Stability against breakup of charges (+3, −2, +3, −4) of masses (∞, 1.5, 1, 1) in a plane

Four point charges move in a continuous plane, with H = Σ pᵢ²/2mᵢ + Σᵢ<ⱼ qᵢqⱼ/rᵢⱼ and ħ = 1. Particles 1 to 4 have charges +3, −2, +3, −4 and masses ∞, 1.5, 1, 1. E is the bottom of the spectrum. Labels such as 12 name groups of particles. Is there a bound state, and by how much?

All bounds are rounded outwards (lower ones down, upper ones up). Percentages come from the printed numbers and, except the first trial function's, are rounded down.

By the HVZ theorem the continuum starts at the lowest breakup into two fragments. A trial energy proves binding only against lower bounds on those. A fragment with no attraction counts as 0, and a pair with attraction −g/r and ν = 1/mᵢ + 1/mⱼ has −2g²/ν. Triples are bounded below by a verified local energy (Barta) or by their pairs. Upper bounds come from Gaussians or from their own breakups. Rounded outwards:
12: g = 6, ν = 2/3, energy −108
14: g = 12, ν = 1, energy −288
23: g = 6, ν = 5/3, energy −43.2
34: g = 12, ν = 2, energy −144
123: [−108.19, −108.00], not shown to be below its pair 12
124: [−288.43, −288.00], not shown to be below its pair 14
134: [−314.12, −312.52], at least 8.5% below its pair 14
234: [−144.22, −144.00], not shown to be below its pair 34

The breakups are:
fragments | their charges | energy
14 + 23 | −1, +1 | −331.2
134 + 2 | +2, −2 | [−314.12, −312.52]
124 + 3 | −3, +3 | [−288.43, −288.00]
12 + 34 | +1, −1 | −252
234 + 1 | −3, +3 | [−144.22, −144.00]
123 + 4 | +4, −4 | [−108.19, −108.00]
13 + 24 | +6, −6 | 0
The lowest is 14 + 23. If the lowest breakup has oppositely charged fragments, their 1/r tail binds them. Here every breakup is of that type. So the system is bound whatever a trial function gives.

A first trial function is exp(−Σ aᵢⱼrᵢⱼ²), with a₁₂ = 2.1, a₁₄ = 230, a₂₃ = 20, a₃₄ = 1.2 and the rest zero. Its kinetic energy is Σaν ≈ (2.1 × 2/3 + 230 × 1 + 20 × 5/3 + 1.2 × 2) ≈ 267. Each ⟨1/r⟩ is √(2π/Ω), where Ω is the pair's resistance in a network of conductances aᵢⱼ: Ω₁₂ = 0.3099, Ω₁₃ = 0.3232, Ω₁₄ = 0.004334, Ω₂₃ = 0.04817, Ω₂₄ = 0.3112, Ω₃₄ = 0.3242. The potential energy is −6 × 4.503 + 9 × 4.409 − 12 × 38.08 − 6 × 11.42 + 8 × 4.493 − 12 × 4.402 ≈ −530. The total, about −263, is 21% short of −331.20.

Sums of such Gaussians, with every aᵢⱼ locally optimized as a random search adds terms, under a growing cap on their widths, give in ball arithmetic the upper bounds U. Margins are relative, and rounded down.
Gaussians | U | margin below −331.20 | seconds
1 | −263 | −20.6% | 0.01
3 | −321 | −3.08% | 0.05
8 | −338 | 2.05% | 0.1
20 | −350.36 | 5.78% | 0.5
60 | −353.27 | 6.66% | 1.3
200 | −353.63 | 6.77% | 6.8

U first passes −331.20 with eight Gaussians. The system is bound, by at least 22.4. A separate splitting of H into triples gives E ≥ −397.1, so the binding energy is at most 65.9.

In the last trial state (⟨1/r⟩ is rounded so as to raise the energy, and ⟨r⟩ is uncertified):
pairs | qᵢqⱼ | ⟨1/r⟩ | ⟨r⟩ | ⟨r⟩ of the pair alone
12 | −6 | 17.609 | 0.120 | 0.0556
13 | +9 | 13.197 | 0.120 | –
14 | −12 | 44.290 | 0.0469 | 0.0417
23 | −6 | 14.689 | 0.129 | 0.139
24 | +8 | 12.291 | 0.134 | –
34 | −12 | 16.589 | 0.118 | 0.0833